Making a bootstrap see the offset charge of a loop of four Josephson junctions

Superconducting islands 1, 2 and 3 and the ground, 0, are joined by the junctions 1–0 (area 0.5), 1–3 (area 0.5), 2–0 and 2–3 (flux phase π). A junction of the default area, 1, has capacitance C and Josephson energy 0.5, in units of e²/2C. H = 4(n − g)ᵀc⁻¹(n − g) + V, where c is the capacitance matrix in units of C, nⱼ = −i ∂/∂φⱼ counts Cooper pairs, with no cut-off, the offset charges are g = (0.5, 0.75, 0.5), and
  V = −0.25 cos φ₁ − 0.5 cos φ₂ − 0.25 cos(φ₁ − φ₃) + 0.5 cos(φ₂ − φ₃).
Bound the ground energy E₀.

Bounds, including those on the charging energy, ε and the shift, are rounded outwards (lower ones down, upper ones up). Gaps and percentages come from the printed numbers.

Here c = [1, 0, −0.5; 0, 2, −1; −0.5, −1, 1.5], so the charging energy at g = 0 is (16n₁² + 8n₁n₂ + 16n₁n₃ + 10n₂² + 16n₂n₃ + 16n₃²)/3. With the offsets it is (128n₁² + 64n₁n₂ + 128n₁n₃ + 80n₂² + 128n₂n₃ + 128n₃² − 240n₁ − 216n₂ − 288n₃ + 213)/24. With uⱼ = exp(iφⱼ), n − g has the same commutators as n, so squares alone can't prove more than the ground energy at g = 0. But charges are integers, which makes each of these products P nonnegative:
  n₁(n₁ − 1), n₂(n₂ − 1), n₃(n₃ − 1), (n₁ + n₂ − 1)(n₁ + n₂ − 2), (n₁ + n₃ − 1)(n₁ + n₃ − 2), (n₂ + n₃ − 1)(n₂ + n₃ − 2), (n₁ − n₃)(n₁ − n₃ − 1), (n₁ − n₂)(n₁ − n₂ + 1), (n₂ − n₃)(n₂ − n₃ − 1), (n₁ + n₂ + n₃ − 1)(n₁ + n₂ + n₃ − 2)

Subtracting
  3.2n₁(n₁ − 1) + 0.1n₂(n₂ − 1) + 1.3n₃(n₃ − 1) + 0.1(n₁ + n₂ + n₃ − 1)(n₁ + n₂ + n₃ − 2)
leaves the charging energy (244n₁² + 296n₁n₂ + 616n₁n₃ + 376n₂² + 616n₂n₃ + 472n₃² − 780n₁ − 1032n₂ − 1248n₃ + 1041)/120, which is at least 1.1599 for all real n. Its offset can only raise the energy, so E₀ ≥ 1.1599 + min ε, where ε is the local energy of any exp F under (61n₁² + 74n₁n₂ + 154n₁n₃ + 94n₂² + 154n₂n₃ + 118n₃²)/30 + V. Take
  F = 0.09 cos φ₁ + 0.15 cos φ₂ + 0.15 cos(φ₁ − φ₃) − 0.2 cos(φ₂ − φ₃)
  ∂₁F = −0.09 sin φ₁ − 0.15 sin(φ₁ − φ₃)
  ∂₂F = −0.15 sin φ₂ + 0.2 sin(φ₂ − φ₃)
  ∂₃F = 0.15 sin(φ₁ − φ₃) − 0.2 sin(φ₂ − φ₃)
  ε = (−54916 − 40200 cos φ₁ − 18000 cos φ₂ + 14520 cos φ₃ + 4941 cos 2φ₁ + 9990 cos(φ₁ + φ₂) − 75000 cos(φ₁ − φ₃) − 9390 cos(φ₁ − φ₂) + 21150 cos 2φ₂ + 68000 cos(φ₂ − φ₃) − 4320 cos(2φ₁ − φ₃) − 3600 cos(φ₁ + φ₂ − φ₃) − 14400 cos(φ₁ − φ₂ + φ₃) + 18000 cos(φ₁ − φ₂ − φ₃) − 10200 cos(2φ₂ − φ₃) + 5625 cos(2φ₁ − 2φ₃) − 600 cos(φ₁ + φ₂ − 2φ₃) + 23200 cos(2φ₂ − 2φ₃))/600000
A sum of squares proves ε ≥ −0.33, so E₀ ≥ 0.8299. On the charge states (0, 1, 0), (0, 1, 1), (1, 0, 0), (1, 0, 1), (1, 1, 0), (1, 2, 0),
  H = [77/24, 0, 0, 0, −0.125, 0; 0, 1.875, 0, 0, −0.125, 0; 0, 0, 101/24, 0, −0.25, 0; 0, 0, 0, 2.875, 0.25, 0; −0.125, −0.125, −0.25, 0.25, 29/24, −0.25; 0, 0, 0, 0, −0.25, 4.875],
and the vector (0.06, 0.16, 0.08, −0.14, 1, 0.07) gives E₀ ≤ 1.109.

Level L imposes ⟨O†O⟩ ≥ 0 on products of up to L of V's exponentials, or up to L − 1 and one charge, and ⟨O†PO⟩ ≥ 0 on products of up to L − 1. The duals are checked exactly. The gap is the distance to the best upper bound, relative to the shift E₀(g) − E₀(0) ≈ 1.18.

L | free moments | lower bound without P | with P | gap | seconds
1 | 38 | −0.17 | 0.92 | 0.14 | 0.07
2 | 340 | −0.0860 | 1.0891 | 0.0015 | 9

A trial state with all |nⱼ| ≤ 9 gives E₀ ≤ 1.0909. At g = 0, the last bound without P and a similar trial state put E₀(0) in [−0.0860, −0.0856], so the shift lies in [1.1747, 1.1769].

kept at level 2 (selected cases) | lower bound | part of the full gain
no P | −0.086 | 0%
only ⟨P⟩ ≥ 0 | 1.039 | 95.7%
only single islands' P | 1.085 | 99.7%
only P = n₁(n₁ − 1) | 0.870 | 81.4%
only P = n₂(n₂ − 1) | 0.031 | 10.0%
only P = n₃(n₃ − 1) | 0.455 | 46.0%
only P = (n₁ + n₂ − 1)(n₁ + n₂ − 2) | −0.007 | 6.7%
only P = (n₁ + n₃ − 1)(n₁ + n₃ − 2) | −0.086 | 0%
only P = (n₂ + n₃ − 1)(n₂ + n₃ − 2) | 0.073 | 13.5%
only P = (n₁ + n₂ + n₃ − 1)(n₁ + n₂ + n₃ − 2) | 0.073 | 13.5%
everything | 1.089 | 100%

The last optimum without P has ⟨n⟩ = g, and its least ⟨P⟩ is ⟨n₁(n₁ − 1)⟩ = −0.25, which no integer charge allows.

As the first offset varies, with the products P shifted to follow it:

g₁ | E₀, from level 2 and a trial state
0 | [0.6731, 0.6748]
0.2 | [1.0042, 1.0081]
0.4 | [1.3747, 1.3843]
0.6 | [0.8151, 0.8163]
0.8 | [0.5578, 0.5593]